Closed-form bounds for a 15-site piece of the square lattice in the Hubbard model

The sites, with one orbital each, lie on a square grid:

                 1
 2   3   4   5   6
 7   8   9  10  11  12
            13  14  15

The 20 nearest-neighbour bonds are 2–3–4–5–6, 7–8–9–10–11–12, 13–14–15, 1–6, 2–7, 3–8, 4–9, 5–10, 6–11, 10–13, 11–14 and 12–15. The Hamiltonian is H = −t Σ hᵢⱼ + U Σ nᵢ↑nᵢ↓, where hᵢⱼ = Σσ (c†ᵢσ cⱼσ + h.c.) hops along a bond. Here t = 1 and U = 3, so energies are in units of t.

We bracket E₀, the lowest energy of this finite lattice model with 15 electrons, from the bond graph and its spectrum. Working figures are rounded, while bounds come from interval arithmetic.

Bounds are rounded outwards (lower ones down, upper ones up), and working figures to the nearest. Gaps and percentages come from the printed bounds.

The graph is bipartite, with the eight sites 1, 3, 5, 7, 9, 11, 13 and 15 on one sublattice and seven on the other, so by Lieb's theorem the ground state has spin 1/2. Its adjacency matrix A has one zero eigenvalue, and the others are ±x, where y = x² solves y⁷ − 20y⁶ + 140y⁵ − 427y⁴ + 593y³ − 357y² + 82y − 5 = 0. So x = 2.9593, 2.3825, 1.6696, 1.2792, 0.8498, 0.5713 and 0.3058. Dropping the repulsion gives E₀ ≥ −2Σx ≥ −20.036.

At half filling the repulsion equals 1.5Σ(nᵢ − 1)². Give each site all of its repulsion and half of each hop. Its d neighbours act as one orbital with hopping √d/2, so that star's lowest energy is 0.75 − √(0.5625 + d). With one of degree 1, five of degree 2, seven of degree 3 and two of degree 4, E₀ ≥ −0.5000 − 5×0.8508 − 7×1.1375 − 2×1.3861 = −15.4887.

Langer and Mattis's bound splits H − 11.25 by spin, into two copies of Tσ + 0.75Σsᵢ(nᵢσ − ½), where Tσ is one spin's hopping and sᵢ = 2nᵢ,−σ − 1 = ±1 is conserved. With s the diagonal matrix of those signs, each is at least −½tr√(A² + 0.5625 − 0.75(As + sA)). Changing sign on one sublattice reverses only the last term, so by concavity it can be dropped:
E₀ ≥ 11.25 − tr√(A² + 0.5625) ≈ 11.25 − 2(3.0529 + 2.4978 + 1.8303 + 1.4829 + 1.1334 + 0.9428 + 0.8099) − 0.75 = −13.0000, and the certified bound is E₀ ≥ −13.001.

For upper bounds, let the two spins fill the negative levels of −A with opposite staggered potentials ±Δ. At Δ = 1, with ω = √(x² + Δ²), each eigenvalue ±x contributes −x²/ω to the hopping energy and Δ/ω to the total staggered moment.

x | eigenvalues | ω | x²/ω | Δ/ω
2.9593 | 2 | 3.1237 | 2.8036 | 0.3201
2.3825 | 2 | 2.5839 | 2.1968 | 0.3870
1.6696 | 2 | 1.9462 | 1.4323 | 0.5138
1.2792 | 2 | 1.6237 | 1.0078 | 0.6159
0.8498 | 2 | 1.3123 | 0.5503 | 0.7620
0.5713 | 2 | 1.1517 | 0.2834 | 0.8683
0.3058 | 2 | 1.0457 | 0.0894 | 0.9563
0.0000 | 1 | 1.0000 | 0.0000 | 1.0000

The hopping energy is −16.7272, and the moment per site is m = 0.65645. Each site's double occupancy is (1 − mᵢ²)/4, and uneven moments only lower the total, so this spin-density wave's repulsion is at most 11.25(1 − m²) ≈ 6.4021, and E₀ ≤ −10.325. A self-consistent unrestricted determinant reaches −10.365, with |n↑ − n↓| = 0.80 (1), 0.70 (2, 7, 12), 0.69 (15), 0.68 (13), 0.64 (3), 0.63 (5, 8, 14), 0.62 (9), 0.60 (4), 0.59 (11) and 0.54 (6, 10) on the sites in brackets.

A product of singlets puts the two-electron ground state on 2–7, 3–8, 4–9, 5–6, 10–13, 11–14 and 12–15 (1.5 − √6.25 = −1.0000 each), and leaves one electron on site 1. The other 13 bonds average to zero, so E₀ ≤ −7.000.

With the unrestricted determinant, −13.001 ≤ E₀ ≤ −10.365, a gap of 25% of that state's binding energy from separate sites. Redoing the closed-form constructions at other U gives:

U | E₀ ≥ | ≤ spin-density wave | ≤ product of singlets | gap to the best of these
0.5 | −18.414 | −18.168 | −12.358 | 1.4%
1 | −17.024 | −16.320 | −10.930 | 4.3%
2 | −14.767 | −12.900 | −8.652 | 14%
4 | −11.575 | −8.481 | −5.798 | 36%
8 | −7.877 | −4.762 | −3.304 | 65%
16 | −4.615 | −2.468 | −1.723 | 87%